Binary alloy on the double hcp lattice, with V₁, V₁′, V₁″, W and ε_A

The infinite double hcp lattice has sites (0,0,0), (0,0,2) of type A and (0,1,−1), (1,0,1) of type B, repeated with periods (1,1,0), (−1,2,0) and (0,0,4), with metric R² = x² + xy + y² + 2z². Each site has an occupation n = 0 or 1, and H = Σ V nᵢnⱼ + Σ W nᵢnⱼnₖ, counting each pair once, with couplings labelled by symmetry class. A solute atom also costs ε_A on type A. A solute atom has n = 1, and a host atom n = 0. W acts on every image of the equilateral triangle (0,0,0), (0,−1,1), (1,0,1) (3 per site).

class | R² | example | pairs per site
1 | 3 | (0,0,0) to (1,0,1), A–B | 3
1′ | 3 | (0,0,0) to (1,1,0), A–A | 3/2
1″ | 3 | (1,0,1) to (0,2,1), B–B | 3/2

Bound the least energy per site E₀ at each concentration θ from 0 to 1/2, for (V₁, V₁′, V₁″, W, ε_A) = (6, 6, 2, 3, 2).

With spatial averages θ = ⟨n⟩, P = ⟨nᵢnⱼ⟩ and T = ⟨nᵢnⱼnₖ⟩, the energy per site is E = 3V₁P₁ + (3/2)V₁′P₁′ + (3/2)V₁″P₁″ + 3WT + (1/2)ε_A θ_A. An inequality that holds in every state of a small cluster can be averaged over all the cluster's symmetry images. That makes it a linear constraint on these moments in any configuration, periodic or not. Below, a, b, c, … are the values on a cluster's sites, in order, and brackets give the classes of their pairs. Coexisting domains of two structures attain the chord between their points (θ, E). Kanamori's method proves a chord to be E₀ by writing E minus the chord as a sum of nonnegative terms. Overall θ = (θ_A + θ_B)/2.

For (6, 6, 2, 3, 2), E = θ_A + 18P₁ + 9P₁′ + 3P₁″ + 9T. A search of periodic cells suggests these structures, with moments (θ_A, θ_B, P₁, P₁′, P₁″, T):
I: the pure host; (0, 0, 0, 0, 0, 0); θ = 0, E = 0
II: solute atoms only where 2x + 3z ≡ 1 mod 6 (12-site cell, space group Cmcm); (0, 1/3, 0, 0, 0, 0); θ = 1/6, E = 0
III: solute atoms only at (0,0,0), (0,2,1), (0,0,2), (2,0,3), with periods (2,2,0), (−2,4,0), (0,0,4) (16-site cell, space group P6₃/mmc); (1/4, 1/4, 0, 0, 0, 0); θ = 1/4, E = 1/4
IV: solute atoms only where 4x − y ≡ 0, 2, 7, 8, 10, 11, 13, 14, 19 mod 21 (28-site cell, space group P6₃/m); (1/7, 4/7, 0, 0, 2/7, 0); θ = 5/14, E = 1
V: host atoms on type A and solute atoms on type B; (0, 1, 0, 0, 1, 0); θ = 1/2, E = 3

Chord I–II is exact, as E = θ_A + 18P₁ + 9P₁′ + 3P₁″ + 9T ≥ 0.
On the regular tetrahedron a (0,0,0), b (0,−1,1), c (1,0,1), d (−1,1,1) [types ABBB; ab, ac, ad in class 1; bc, bd, cd in 1″], the integer N = a+b+c+d has ⟨N⟩ = θ_A + 3θ_B and ⟨N²⟩ = θ_A + 3θ_B + 6P₁ + 6P₁″, so (N−1)(N−2) ≥ 0 gives L₁ = 1 − θ_A − 3θ_B + 3P₁ + 3P₁″ ≥ 0.
Chord II–III is exact, as E − (3θ − 1/2) = (1/2)L₁ + (33/2)P₁ + 9P₁′ + (3/2)P₁″ + 9T ≥ 0.
On the regular tetrahedron a (2,−1,0), b (0,0,0), c (1,1,0), d (1,0,1) [types AAAB; ad, bd, cd in 1; ab, ac, bc in 1′], N = a+b+c+d has ⟨N⟩ = 3θ_A + θ_B and ⟨N²⟩ = 3θ_A + θ_B + 6P₁ + 6P₁′, so (N−1)(N−2) ≥ 0 gives L₂ = 1 − 3θ_A − θ_B + 3P₁ + 3P₁′ ≥ 0.
Chord III–IV is exact, as E − (7θ − 3/2) = L₁ + (1/2)L₂ + (27/2)P₁ + (15/2)P₁′ + 9T ≥ 0.
On (0,0,0), (0,−1,1), (1,0,1) [types ABB; ab, ac in 1; bc in 1″], (a+b+c−1)(a+b+c−2) ≥ 0 gives L₃ = 1 − θ_A − 2θ_B + 2P₁ + P₁″ ≥ 0.
Chord IV–V is exact, as E − (14θ − 4) = L₂ + 3L₃ + 9P₁ + 6P₁′ + 9T ≥ 0.

The formation energies E − 40θ are −20/3 (II), −39/4 (III), −93/7 (IV) and −17 (V). A linear program at fixed θ also bounds E₀, starting from the range that the one-site moments leave each term alone (Fréchet's inequalities). The table gives its bound at the θ of II, III, IV and V as larger clusters are admitted, and the worst gap there, relative to the 49/8 by which V beats a random arrangement with the same θ, which has E = 73/8.

θ | 1/6 | 1/4 | 5/14 | 1/2 | gap
each term alone (Fréchet) | 0 | 0 | 3/14 | 1/2 | 41%
plus L on ≤ 3 sites | 0 | 0 | 3/7 | 2 | 16%
plus L on ≤ 4 sites | 0 | 1/4 | 1 | 3 | 0

The searches whose results were kept took 0.03 s, with candidate clusters and inequalities already listed.